12 repelling beads joined by 15 springs

Classical beads a to l move in a plane. Each of the springs ab, bc, bk, cd, cf, cg, de, ef, el, fg, fj, gh, gk, hi, hj has the energy r²/2, and each of the 66 pairs of beads adds 1/r², r being their distance. Springs can cross. Enclose the lowest energy E₀.

Bounds are rounded outwards (lower ones down, upper ones up), the best c down, and energies in other dimensions up. Gaps come from the printed bounds.

For any w > 0, 1/r² ≥ m(w) − wr²/2 with m = √(2w), and equality at w = 2/r⁴. Giving each pair a weight w leaves Σ m(w) plus a quadratic form in the positions, with the matrix Ω = L − L(w), where L is the springs' graph Laplacian and L(w) that of the weights. So Ω ⪰ 0 proves E₀ ≥ Σ m(w).

Equal weights. The degrees are 1, 3, 4, 2, 3, 4, 4, 3, 1, 2, 2, 1, and det(λ − L) = λ(λ − 1)(λ − 3)(λ − 4)(λ⁴ − 11λ³ + 37λ² − 42λ + 12)². Its lowest nonzero root, 0.4263, must cover the eigenvalue 12w of L(w), so w = 0.03552 (rounded down) and E₀ ≥ 17.59.

Paths. There are 15, 21, 18, 9, 3 pairs at graph distances D = 1, 2, 3, 4, 5. Try w = c/D⁴. By Cauchy–Schwarz a pair's r² is at most D times the sum of r² along a shortest path, so it loads each spring there by c/D³, shared equally among such paths. The loads, divided by c, are
bc ef gh: 1 + 4/8 + (11/2)/27 + 4/64 + (3/2)/125 = 1.7782
cd fj gk: 1 + 3/8 + (9/2)/27 + 2/64 + (1/2)/125 = 1.5769
cf cg fg: 1 + 3/8 + (7/2)/27 + 2/64 + (1/2)/125 = 1.5399
ab el hi: 1 + 2/8 + 3/27 + 3/64 + 2/125 = 1.424
bk de hj: 1 + 2/8 + (3/2)/27 + 1/64 + (1/2)/125 = 1.3252
Loads up to 1 keep Ω ⪰ 0, so c ≈ 0.5624. The unrounded c gives m ≈ 1.06053, 0.26513, 0.11784, 0.06628, 0.04242 and E₀ ≥ 24.32. Testing Ω directly allows c = 0.6839, for 26.82.

Free weights. E is convex in the Gram matrix of the beads, so its minimum in 11 dimensions is easy to find, and its unrounded distances give the best w, here rounded down.
pairs | D | r | w | m
ab el hi | 1 | 1.313 | 0.672 | 1.1593
bc ef gh | 1 | 1.468 | 0.431 | 0.9284
bk de hj | 1 | 1.299 | 0.703 | 1.1857
cd fj gk | 1 | 1.373 | 0.562 | 1.0602
cf cg fg | 1 | 1.362 | 0.58 | 1.0770
ac fl gi | 2 | 2.688 | 0.0383 | 0.2768
ak dl ij | 2 | 2.347 | 0.0659 | 0.3630
bd ej hk | 2 | 2.498 | 0.0513 | 0.3203
bf ch eg | 2 | 2.756 | 0.0346 | 0.2631
bg ce fh | 2 | 2.066 | 0.109 | 0.4669
cj dg fk | 2 | 2.596 | 0.044 | 0.2966
ck df gj | 2 | 1.816 | 0.183 | 0.6050
ad ik jl | 3 | 3.394 | 0.015 | 0.1732
af ci gl | 3 | 4.030 | 0.00758 | 0.1231
ag cl fi | 3 | 3.364 | 0.0156 | 0.1766
be bh eh | 3 | 3.488 | 0.0135 | 0.1643
bj dh ek | 3 | 3.782 | 0.00977 | 0.1398
dj dk jk | 3 | 3.172 | 0.0197 | 0.1985
ae bi hl | 4 | 4.563 | 0.00461 | 0.0960
ah bl ei | 4 | 4.747 | 0.00393 | 0.0887
aj di kl | 4 | 5.095 | 0.00296 | 0.0769
ai al il | 5 | 5.738 | 0.00184 | 0.0607
Ω has the diagonal 0.17, 0.954, 1.415, 0.324, 0.954, 1.415, 1.415, 0.954, 0.17, 0.324, 0.324, 0.17, and exact elimination finds only the positive pivots 0.170, 0.323, 0.646, 0.146, 0.548, 0.771, 0.697, 0.689, 0.02, 0.004, 0.0008. So E₀ ≥ 27.900. Weights of 14 digits (0.01 s) give 27.920460, and with the best of 150 descents in 2D,
27.920460 ≤ E₀ ≤ 27.920461.

Relative to the upper bound, the gap is 37% with equal weights, 13% with paths, 3.9% with the best c and under 0.0001% with free weights. The relaxed optimum spans 2 dimensions (numerically), with Σx² = 28.5, 28.5 along its principal axes. In 1D the best found is 62.991.